A pseudospin-9/2 Bose gas with collision energies 7, 6, 2, 0, 2: bounds for all particle numbers

N bosons share the 10 states of a pseudospin f = 9/2, such as the lowest Landau level of a sphere with 9 vortices. With n_F the number of pairs of total spin F = 1, 3, 5, 7, 9,
H = 7 n₁ + 6 n₃ + 2 n₅ + 2 n₉.
Bound the ground-state energy E_N for every N, and the energy per pair e = lim 2E_N/N².

Bounds are rounded outwards (lower ones down, upper ones up). Gaps and percentages come from the printed numbers.

The energy per pair is linear in the fractions x_F of pairs with each F, and any condensate bounds it from above. In one Zeeman state the x_F are squared Clebsch–Gordan coefficients, and the energies are about 2 for |9/2⟩, 1.059 for |7/2⟩, 1.493 for |5/2⟩, 2.518 for |3/2⟩ and 2.933 for |1/2⟩. The lowest has x = (0, 0, 0, 8/17, 9/17) and the energy 18/17. Among all superpositions of two Zeeman states, the following have the two lowest interior minima. The state √p |9/2⟩ + √(1 − p) |5/2⟩ has 2 p² + (330/221) (1 − p)² + (32/17) p(1 − p), which is 1973/1513 ≤ 1.305 at p = 61/178. The state √p |9/2⟩ + √(1 − p) |3/2⟩ has at most 2 p² + 2.5178 (1 − p)² + (14/17) p(1 − p), which is at most 1.318 at p = 0.57. A search over all 10 amplitudes finds nothing below the best of these, so e ≤ 1.059, with x ≈ (0, 0, 0, 0.471, 0.529).

For k = 1, …, 9, the rank-k multipole's square, N + 2 Σ R_k(F) n_F with the 6j symbol R_k(F) = 10{9/2 9/2 F; 9/2 9/2 k}, isn't negative. So G_k = Σ R_k(F) x_F ≥ −1/(N − 1), which tends to 0. Minimizing over the x_F under such conditions bounds e from below. Start from e ≥ 0 at x₇ = 1, and each time impose the violated one that gains most.
1. G₂ = (58 x₁ + 23 x₃ − 19 x₅ − 32 x₇ + 36 x₉)/66 is −16/33 there. Imposing G₂ ≥ 0 gives e ≥ 0.941, at x₇ = 9/17 and x₉ = 8/17. In its place, G₃ (which was −0.26) would give 0.733.
All 9 now hold. As Σ x_F = 1,
7 x₁ + 6 x₃ + 2 x₅ + 2 x₉ = 16/17 + (33/17) G₂ + (74/17) x₁ + (149/34) x₃ + (55/34) x₅,
so for every N, (16/17) N(N − 1) − (33/17) N ≤ 2E_N ≤ (18/17) N(N − 1).

Unrounded, the best condensate has, for k ≤ 8, G₁ ≈ 0.49, G₂ ≈ 0.061, G₃ ≈ 0.033, G₄ ≈ 0.19, G₅ ≈ 0.23, G₆ ≈ 0.14, G₇ ≈ 0.050, G₈ ≈ 0.010. With its energy rounded up to 1.059, the excess of 0.118 over 0.941 comes from the certificate's terms (multiplier times value in the unrounded state), led by (33/17)·0.0606 for G₂ (100%).

Any q of the bosons have at least the q-particle ground energy, so that energy per pair also bounds e. It can be taken for the plain H, or after subtracting the best multiples of the G_k.
q | levels | e ≥, plain | e ≥, with G_k | gap | time
2 | 5 | 0.000 | 0.941 | 10% | <1 ms
3 | 15 | 0.529 | 0.941 | 10% | 30 ms
4 | 43 | 0.705 | 0.941 | 10% | 50 ms
6 | 227 | 0.847 | 0.941 | 10% | 90 ms
8 | 910 | 0.907 | 0.941 | 10% | 0.9 s
Gaps are shares of 123/55 − 1.059, the gain over the mean pair energy. So 0.941 ≤ e ≤ 1.059. With the energy capped at that upper bound, the linear program proves that the optimal condensate has x₁ ≤ 0.016 and a spin per boson, √(24.75 G₁), of 3.15 to 3.51.

At finite N, the bounds on E_N are:
N | ≥ (same certificate) | ≥ (linear program at this N) | ≤ (diagonalization) | ≤ (condensate)
5 | 4.5 | 4.5 | 8.0 | 10.6
6 | 8.2 | 8.2 | 12.8 | 15.9
8 | 18.5 | 18.5 | 25.5 | 29.7
9 | 25.1 | 25.1 | 33.4 | 38.2
12 | 50.4 | 50.4 | 63.6 | 69.9